A Delsarte–Yudin test of the axes through the tensor product of simplices with 3, 3 and 4 vertices as a ground state of 1/r² on ℝP¹¹

N = 36 undirected axes in ℝ¹² act as classical particles. Two at an angle θ have the distance r = sin θ. The energy E sums 1/r² over all 630 pairs, and E₀ is its minimum. The candidate is the axes through the tensor products of unit vectors to the vertices of regular simplices of 3, 3 and 4 points.

Bounds are rounded outwards (lower ones down, upper ones up). Unlike other decimals, differences from a bound (also as percentages) use its printed value, and shares of the slack are rounded so that they add up.

Inner products multiply. Changing a factor contributes −1/2, −1/2 and −1/3 respectively, in 2, 2 and 3 ways. For axes these inner products are squared.

With t = cos²θ, a pair has f(t) = 1/(1 − t). The zonal polynomials of ℝP¹¹ are P₁ = (12t − 1)/11, P₂ = (224t² − 84t + 3)/143, P₃ = (384t³ − 288t² + 48t − 1)/143, … Decimals are calculated from unrounded values, and then rounded.
t | partners n | f | P₁ | P₂ | P₃
1/144 | 12 | 144/143 | −1/12 | 11/648 | −37/7776
1/36 | 12 | 36/35 | −2/33 | 68/11583 | 29/34749
1/16 | 4 | 16/15 | −1/44 | −1/104 | 31/4576
1/9 | 3 | 9/8 | 1/33 | −289/11583 | 317/34749
1/4 | 4 | 4/3 | 2/11 | −4/143 | −1/143
So E/N = ½ Σ n f = 1497567/80080. The candidate's structure factors S_k = 1 + Σ n P_k are S₁ = 0, S₂ = 150/143, S₃ = 2521/2574, so it's a 1-design. Any configuration's S_k are sums of squares, and for h = Σ c_k P_k,
2E/N = 36c₀ − h(1) + Σ n (f − h) + Σ_(k≥1) c_k S_k.
A bound needs h ≤ f and c₁, c₂, … ≥ 0.

With S₁ = 0 the 35 partners have the mean t = 2/35, so Jensen's inequality suggests a tangent there. At t = 2/35, f = 35/33 and f′ = 1225/1089, so the tangent is h = 1295/1188 + (1225/1188) P₁. The slack f − h = (1225/1089)(t − 2/35)²/(1 − t) is nonnegative on [0, 1). Hence E₀/N ≥ (36c₀ − h(1))/2 = (36 × 1295/1188 − 70/33)/2, and
18.560 ≤ E₀/N ≤ 18.701.

These bounds differ by 0.141, which is 19% of the 0.744 saved over random positions. Of the slack, 12.2% comes from t = 1/144, 4.3% from t = 1/36, 0.1% from t = 1/16, 3.9% from t = 1/9 and 79.5% from t = 1/4. The candidate is not a ground state: numerical descent reaches a verified E/N ≤ 18.570, which is below the candidate's E/N by 0.131, or 93% of the gap. So 18.560 ≤ E₀/N ≤ 18.570.